Landau levels with both Rashba and Dresselhaus coupling

An electron in the continuum plane has H = ½π² + 0.4(σ_xπ_y − σ_yπ_x) + 0.1(σ_xπ_x − σ_yπ_y) − 0.1σ_z, with π = p + ½(−y, x) for a field B = 1, Pauli matrices σ and ħ = m = e = 1. With n the Landau index, the parity (−1)ⁿσ_z is conserved. Enclose E, the lowest Landau level of parity −1.

Bounds, including intermediate ones, are rounded outwards (lower ones down, upper ones up). Relative gaps and percentages come from the printed numbers.

The state (n, σ_z) has energy (n + ½) − 0.1σ_z. The Rashba term joins (n, ↑) to (n + 1, ↓), with the squared element 2·1·0.4²(n + 1) = 0.32(n + 1). The Dresselhaus term joins (n, ↓) to (n + 1, ↑), with 0.02(n + 1). The sector is a chain with energies aᵢ and bonds bᵢ from i to i + 1:
i | n, spin | aᵢ | bᵢ²
0 | 0, ↓ | 0.6 | 0.02
1 | 1, ↑ | 1.4 | 0.64
2 | 2, ↓ | 2.6 | 0.06
3 | 3, ↑ | 3.4 | 1.28
4 | 4, ↓ | 4.6 | 0.1
5 | 5, ↑ | 5.4 | 1.92
6 | 6, ↓ | 6.6 | 0.14
7 | 7, ↑ | 7.4 | 2.56

Completing the square on the lowering operator leaves 0.5 − 0.1 − 0.32 = 0.08 for ↑ and 0.5 + 0.1 − 0.02 = 0.58 for ↓, so H ≥ 0.08.

Cutting the chain gives upper bounds. For lower bounds, Cauchy–Schwarz trades each bond b of the tail for shifts −w and −b²/w of its two sites. If the tail then stays above ε, there are at most as many levels below ε as negative pivots dᵢ = aᵢ − ε − bᵢ²/dᵢ₊₁.

Keep 3 sites, with w alternating between 0.024 and 0.32 from b₂ on. Site 3 becomes 3.4 − 0.32 − 0.06/0.024 ≥ 0.58000, and site 4 becomes 4.6 − 0.024 − 1.28/0.32 ≥ 0.57600. Every two sites these rise by 0.33 and 0. At ε = 0.56159:
  d₂ = 2.03841 − 0.024 ≈ 2.01441
  d₁ = 0.83841 − 0.64/2.01441 ≈ 0.5206991
  d₀ = 0.03841 − 0.02/0.5206991 ≈ 0.00000010
With no negative pivots, E ≥ 0.56159. The plain cut at ε = 0.56185 has
  d₂ = 2.03815
  d₁ = 0.83815 − 0.64/2.03815 ≈ 0.5241397
  d₀ = 0.03815 − 0.02/0.5241397 ≈ −0.0000078
With one negative pivot, E ≤ 0.56185.

Keep 6 sites, with w alternating between 0.32 and 0.022 from b₅ on. Site 6 becomes 6.6 − 0.022 − 1.92/0.32 ≥ 0.578000000, and site 7 becomes 7.4 − 0.32 − 0.14/0.022 ≥ 0.716363636. Every two sites these rise by 0 and 0.18. At ε = 0.561592104:
  d₅ = 4.838407896 − 0.32 ≈ 4.5184
  d₄ = 4.038407896 − 0.1/4.5184 ≈ 4.016276
  d₃ = 2.838407896 − 1.28/4.016276 ≈ 2.5197047
  d₂ = 2.038407896 − 0.06/2.5197047 ≈ 2.014595582
  d₁ = 0.838407896 − 0.64/2.014595582 ≈ 0.5207262701
  d₀ = 0.038407896 − 0.02/0.5207262701 ≈ 0.00000000082
With no negative pivots, E ≥ 0.561592104. The plain cut at ε = 0.561592117 has
  d₅ = 4.838407883
  d₄ = 4.038407883 − 0.1/4.838408 ≈ 4.01773993
  d₃ = 2.838407883 − 1.28/4.01773993 ≈ 2.519820811
  d₂ = 2.038407883 − 0.06/2.519820811 ≈ 2.01459666605
  d₁ = 0.838407883 − 0.64/2.01459666605 ≈ 0.52072642805
  d₀ = 0.038407883 − 0.02/0.52072642805 ≈ −0.00000000053
With one negative pivot, E ≤ 0.561592117.

In exact arithmetic, with gaps relative to the cyclotron energy 1:
sites | first w | lower | upper | relative gap | seconds
1 | 0.039 | 0.560 | 0.601 | 0.041 | 0.03
2 | 0.32 | 0.561 | 0.576 | 0.015 | 0.03
3 | 0.024 | 0.56159 | 0.56185 | 2.6e-4 | 0.04
4 | 0.32 | 0.561591 | 0.561621 | 3.0e-5 | 0.03
5 | 0.023 | 0.56159209 | 0.56159229 | 2.0e-7 | 0.03
6 | 0.32 | 0.561592104 | 0.561592117 | 1.3e-8 | 0.03

The eigenstate's weights on sites 0 to 5 are about 0.9212, 0.0679, 0.0107, 1.0e-4, 8.0e-6 and 3.9e-8 (uncertified). They give ⟨σ_z⟩ ≈ −0.864. Second-order perturbation theory from site 0 gives 0.6 − 0.02/0.8 ≈ 0.5750, which is above the best upper bound by 1.3% of 1.

The first three levels of each parity:
parity | level | lower | upper
+1 | 1 | 0.17254 | 0.17255
+1 | 2 | 1.67136 | 1.67137
+1 | 3 | 1.99385 | 1.99386
−1 | 1 | 0.56159 | 0.56160
−1 | 2 | 1.03069 | 1.03070
−1 | 3 | 2.62063 | 2.62064
The ground level has parity +1, and the first gap lies between 0.38904 and 0.38906, against 0.2 without spin–orbit coupling.